The spin of six strongly repelling electrons on a seven-site cluster with 12 bonds

The seven sites have one orbital each, and the 12 bonds are 1–2–3–4–5–6, 1–3, 1–5, 2–5, 2–6, 2–7, 4–6 and 4–7. The Hamiltonian is H = −t Σ hᵢⱼ + U Σ nᵢ↑nᵢ↓, where hᵢⱼ = Σσ (c†ᵢσ cⱼσ + h.c.) hops along a bond. Here t = −1, so energies are in units of |t|.

This finite Hubbard model holds six electrons, and E(S) is its lowest energy with total spin S. Which spin does the ground state have at large U, and from which U on can that be proved?

Each U that suffices for the proof is rounded up, as are bounds marked ≤, and any U up to which a trial state wins is rounded down. Ratios and percentages come from the printed numbers.

The one-electron levels are −2.64150, −1.65468, −0.62979, 0, 0.46899, 0.86183 and 3.59516. The fully polarized state fills the lowest six, for an energy of −3.5952 at any U. There is one hole, and the product of the matrix elements −t is positive around every loop, so Nagaoka's theorem puts that state among the lowest at U = ∞. Let T be the hopping, P project on states with no doubly occupied site, and Q = 1 − P. At U = ∞ only PTP is left.

S | multiplets in P | in Q | lowest of T | lowest of PTP
0 | 35 | 455 | −9.8519 | −3.05392
1 | 63 | 525 | −9.2222 | −3.27042
2 | 35 | 105 | −7.0985 | −3.49074
3 | 7 | 0 | −3.5952 | −3.59516

The septet wins at U = ∞, and since that state feels no repulsion, its energy E* ≈ −3.59516 is an upper bound at every U. For another spin, let γ be the height of PTP above E*, and κ the depth of T below E*, so that Q(H − E*)Q ≥ U − κ. With B = QTP, the Schur complement shows that this spin lies above E* once U > κ + ‖B(PTP − E*)⁻¹B†‖, and more crudely once U > κ + ‖B‖²/γ. For S = 2 the crude value is about 3.5033 + 16.458/0.10442. Keeping all of QHQ gives the exact U at which the spin passes E*. Each value is rounded up and verified (0.3 s in all), and covers every larger U.

S | κ | γ | ‖B‖² | U that suffices: crude | with the resolvent | with all of QHQ
0 | 6.2567 | 0.54124 | 25.341 | 53.1 | 30.5 | 23.3
1 | 5.6270 | 0.32474 | 23.343 | 77.6 | 33.7 | 27.1
2 | 3.5033 | 0.10442 | 16.458 | 162 | 45.3 | 40.7

So the ground state is a septet for every U ≥ 40.7. The crude test asks for 4.0 times that, and the resolvent for 1.11 times. Trial states show where full polarization fails. Moving the top electron to the lowest orbital with its spin reversed gains 3.5033, and costs U times the double occupancy Σ⟨nᵢ↑⟩⟨nᵢ↓⟩ = 0.5367×0.0089 + 0.7241×0.2346 + 0.7433×0.1730 + 0.6334×0.2705 + 0.8000×0.1008 + 0.7107×0.0676 + 0.8519×0.1446 ≈ 0.726. A Gutzwiller factor g on the doubly occupied amplitudes trades one for the other.

g | ⟨T⟩ − E* ≤ | double occupancy ≤ | beats E* for U <
1 | −3.5033 | 0.72644 | 4.82
0.7 | −3.3197 | 0.56544 | 5.87
0.5 | −2.7980 | 0.39899 | 7.01
0.3 | −1.6469 | 0.19290 | 8.53
0.2 | −0.7876 | 0.09602 | 8.20
0.1 | 0.2005 | 0.02587 | never

The best state with one reversed spin beats E* up to U = 40.6. The threshold for full polarization therefore lies between 40.6 and 40.7. The table's best Gutzwiller state gets to 21% of the latter. Uncertified values of E(S) − E*, for the spins that depend on U, are:

U | S = 0 | S = 1 | S = 2
1 | −4.992 | −4.549 | −2.820
2 | −3.973 | −3.632 | −2.236
5 | −2.064 | −1.814 | −1.113
10 | −0.816 | −0.670 | −0.421
20 | −0.097 | −0.118 | −0.116
50 | 0.302 | 0.151 | 0.020
100 | 0.424 | 0.239 | 0.063

Other electron numbers N < 7 go the same way.

N | E* | other S | κ | γ | ‖B‖² | U with the resolvent | with all of QHQ
2 | −4.2962 (S = 1) | 0 | 0.9868 | 0.0331 | 14.98 | 127 | 121
3 | −5.4339 (S = 1/2) | 3/2 | −0.5079 | 0.5079 | 0.00 | 0 | 0
4 | −5.7006 (S = 0) | 1 | 1.8669 | 0.0962 | 17.66 | 72 | 67.2
4 | the same | 2 | −0.7746 | 0.7746 | 0.00 | 0 | 0
5 | −4.9442 (S = 1/2) | 3/2 | 2.6233 | 0.0998 | 17.74 | 65.9 | 61.3
5 | the same | 5/2 | −0.4872 | 0.4872 | 0.00 | 0 | 0